Two-orbital bosons with pair exchange on the two-sublattice square lattice at filling 2

Each site of the infinite two-sublattice square lattice (A and B sites alternate as on a chessboard) holds any number of bosons a and b, with n = n_a + n_b. An A site (1/2 of all) has 4 neighbours, and a B site has 4 neighbours.
H = −Σ_⟨ij⟩ K_ij + Σ u_i, with K_ij = a_i†a_j + b_i†b_j + h.c. and u = (75/2)n(n − 1) − (15/2)(a†² + b†²)(a² + b²), to which B sites add 40n.
Bound e, the lowest energy per site at mean density ⟨n⟩ = 2.

Bounds and percentage ranges are rounded outwards (lower ends down, upper ends up). Gaps and other percentages come from the printed numbers.

Anderson's bound writes H as a sum of overlapping cluster Hamiltonians h, each at least its lowest level. A chemical potential handles the density: replacing u by v = u − 84n shifts e by −168. Each h conserves N = Σ n, so small N can be diagonalized (levels at or near the minimum are rounded down, to certified floors). For the tail of large N, h is bounded by a sum of one-site floors, since ±K_ij ≤ n_i + n_j, and (a†² + b†²)(a² + b²) ≤ n² gives u ≥ −(75/2)n + 30n² before the shift on B.
A bond, from A to B, has h = −K₁₂ + ¼v₁ + ¼v₂. For N = 0…4 the lowest levels are 0, −21.099, −32.985, −42.064, −42.0806. For whole n the floor is 7.5n² − 31.375n ≥ 8n − 50.625 on A and 7.5n² − 21.375n ≥ 8n − 28.75 on B, so h ≥ 8N − 79.375, which is at least −39.375 from N = 5 on. So e ≥ 168 + 2 × (−42.0806) ≥ 83.838.

Trial states bound e from above. The best Gutzwiller product of one-site states that was found has n = 2 on A, and n = 2 on B. On-site energy 85 and hopping 0 give, allowing 0.001 for rounding errors, e ≤ 85.001. Products of clusters of 2 sites, holding 1/4 of the bonds, give 84.926. Those of 3 sites, holding 1/3 of the bonds, give 84.901. A pair gas starts from n = 2 everywhere, each site in its lowest state, with energy 85. Exciting a bond to the normalized first-order correction to its two sites costs Δ = 41.78, with matrix element τ = 2.496. Let ψ be the square root of a distribution that excites disjoint bonds with weight y² each, y = 0.058. As ψ ≥ 0 and no off-diagonal element of H is positive, other hops can be dropped, and a bond that is excited with probability w adds at most w(Δ − 2τ/y). The monomer–dimer recursion gives w ≥ 0.003286. With 2 bonds per site that adds at most −0.291, so e ≤ 84.709.

In the table, a cluster's bonds first have equal weights within a class, each with its share of its ends. Then each u, n and bond gets its own weight. The chemical potential is optimized for every entry. Sectors up to the listed N are certified one by one, on symmetric states, which hold the lowest level by Perron–Frobenius. A star is all the bonds at one site. An asterisk means that the tail's floor is reached, so a higher N could do better. Gaps from the reweighted bounds to 84.709 are relative to T = 0.566, the size of the retained hopping energy in the pair gas.
clusters | sites | N ≤ | states in the largest sector | e ≥ (equal) | e ≥ (reweighted) | gap | seconds
bonds | 2 | 18 | 1330 | 83.838 | 83.838 | 154% | 0.3
pairs of adjacent bonds | 3, 3 | 11 | 2240 | 84.213 | 84.375 | 59% | 2
4-rings | 4 | 12 | 13668 | 84.401 | 84.401 | 54% | 2
stars | 5, 5 | 14 | 45295 | 84.520 | 84.642* | 12% | 53

For the stars, leaving the weights of n, of u or of the bonds unoptimized gives 84.609, 84.607 or 84.634. With all weights free, also making equivalent sites agree on every P(n) up to n = 5 gives 84.672. Thus 84.672 ≤ e ≤ 84.709, and the Gutzwiller bound is too high by 51% to 59% of T.

With the hopping scaled by s, using reweighted pairs of adjacent bonds (the Gutzwiller bound stays at 85.001):
s | e ≥
1/4 | 84.962
1/2 | 84.847
3/4 | 84.652
5/4 | 84.014
3/2 | 83.569
2 | 82.422
As e is concave in s, the true hopping energy at s = 1 is at least (83.569 − 84.709)/0.5 = −2.28 and at most (84.709 − 84.962)/0.75 < −0.337.